Four strictly correlated electrons in a row of three model atoms

On a continuous line, the density ρ is a sum of normalized peaks, with weights 0.5 for exp(−2|x|), 1 for exp(−3|x − 4|) and 2.5 for exp(−1.5|x − 8|). Pairs at distance d repel with w = 1/d. V is the least mean repulsion of any plan, a joint distribution of the four positions with density ρ.

Bounds on the repulsion are rounded outwards (lower ones down, upper ones up), but the terms of a sum to the nearest. Gaps come from the printed numbers.

Let N(x) be the mean number to the left of x. For falling, convex w, Seidl's plan is optimal (Colombo, De Pascale and Di Marino): draw t uniformly from (0, 1), and put the electrons where N(x) = t, t + 1, t + 2 and t + 3. It keeps the count in every interval as steady as whole numbers allow. Here the electrons' territories meet at x = 4.00, 7.39 and 8.15.

To bound its energy, cut t into K equal slices. Since w is convex, a pair's mean repulsion in a slice is at least w at its mean distance (Jensen), and at most the chord of w there, drawn across all distances that the positions' ranges allow (w at the least, if they are unbounded). For K = 5, with the chords from unrounded positions:
t | ranges of the positions | mean positions | repulsion ≥ | ≤
0 to 0.2 | −∞ to −0.11, 4.00 to 4.17, 7.39 to 7.61, 8.15 to 8.30 | −0.612, 4.075, 7.508, 8.220 | 0.213 + 0.123 + 0.113 + 0.291 + 0.241 + 1.404 ≥ 2.38 | 2.54
0.2 to 0.4 | −0.11 to 0.46, 4.17 to 4.51, 7.61 to 7.78, 8.30 to 8.49 | 0.13, 4.31, 7.70, 8.39 | 0.239 + 0.132 + 0.121 + 0.295 + 0.245 + 1.449 ≥ 2.48 | 2.60
0.4 to 0.6 | 0.46 to 3.46, 4.51 to 6.32, 7.78 to 7.91, 8.49 to 8.76 | 2.039, 5.282, 7.850, 8.615 | 0.308 + 0.172 + 0.152 + 0.389 + 0.300 + 1.307 ≥ 2.62 | 3.14
0.6 to 0.8 | 3.46 to 3.83, 6.32 to 7.05, 7.91 to 8.03, 8.76 to 9.22 | 3.676, 6.749, 7.972, 8.964 | 0.325 + 0.233 + 0.189 + 0.818 + 0.451 + 1.008 ≥ 3.02 | 3.26
0.8 to 1 | 3.83 to 4.00, 7.05 to 7.39, 8.03 to 8.15, 9.22 to ∞ | 3.920, 7.233, 8.086, 9.888 | 0.302 + 0.240 + 0.168 + 1.172 + 0.377 + 0.555 ≥ 2.81 | 3.48

Averaging over the slices, with the last upper bound standing for V in gap/V:
K | V ≥ | V ≤ | gap/V | time
1 | 2.32 | no bound | – | 0.01 s
2 | 2.57 | 4.67 | 78% | 0.02 s
5 | 2.662 | 3.004 | 13% | 0.03 s
20 | 2.6963 | 2.7237 | 1.0% | 0.1 s
100 | 2.69903 | 2.70111 | 0.077% | 0.5 s
500 | 2.699236 | 2.699448 | 0.0079% | 2 s

The dual certificate is the Kantorovich potential u, whose slope at x is the leftward force from the other electrons when one is at x. With u(−∞) = 0, uncertified and from unrounded positions:
x | ρ | N(x) | the others | u′ | u
−1 | 0.068 | 0.034 | 4.0, 7.4, 8.2 | 0.07 | 0.43
0 | 0.50 | 0.250 | 4.2, 7.7, 8.3 | 0.09 | 0.51
1 | 0.068 | 0.466 | 4.8, 7.8, 8.6 | 0.11 | 0.60
2 | 0.013 | 0.497 | 5.1, 7.8, 8.6 | 0.16 | 0.73
3 | 0.077 | 0.525 | 5.5, 7.9, 8.6 | 0.23 | 0.93
4 | 1.5 | 1.003 | −2.2, 7.4, 8.2 | 0.12 | 1.13
5 | 0.096 | 1.489 | 1.5, 7.8, 8.6 | 0.12 | 1.23
6 | 0.097 | 1.561 | 3.3, 7.9, 8.7 | 0.28 | 1.38
7 | 0.42 | 1.779 | 3.8, 8.0, 9.2 | 1.09 | 1.98
8 | 1.9 | 2.750 | 3.8, 6.9, 9.1 | −0.06 | 3.52
9 | 0.42 | 3.721 | 3.7, 6.8, 8.0 | −1.22 | 1.83
10 | 0.093 | 3.938 | 4.0, 7.3, 8.1 | −0.44 | 1.08
11 | 0.021 | 3.986 | 4.0, 7.4, 8.1 | −0.22 | 0.77

Moving the peaks, with their shapes fixed (K = 200):
centres | V ≥ | V ≤
0, 2, 4 | 3.66917 | 3.67012
0, 3, 6 | 3.01523 | 3.01604
0, 6, 12 | 2.39538 | 2.39615
0, 8, 16 | 2.24748 | 2.24834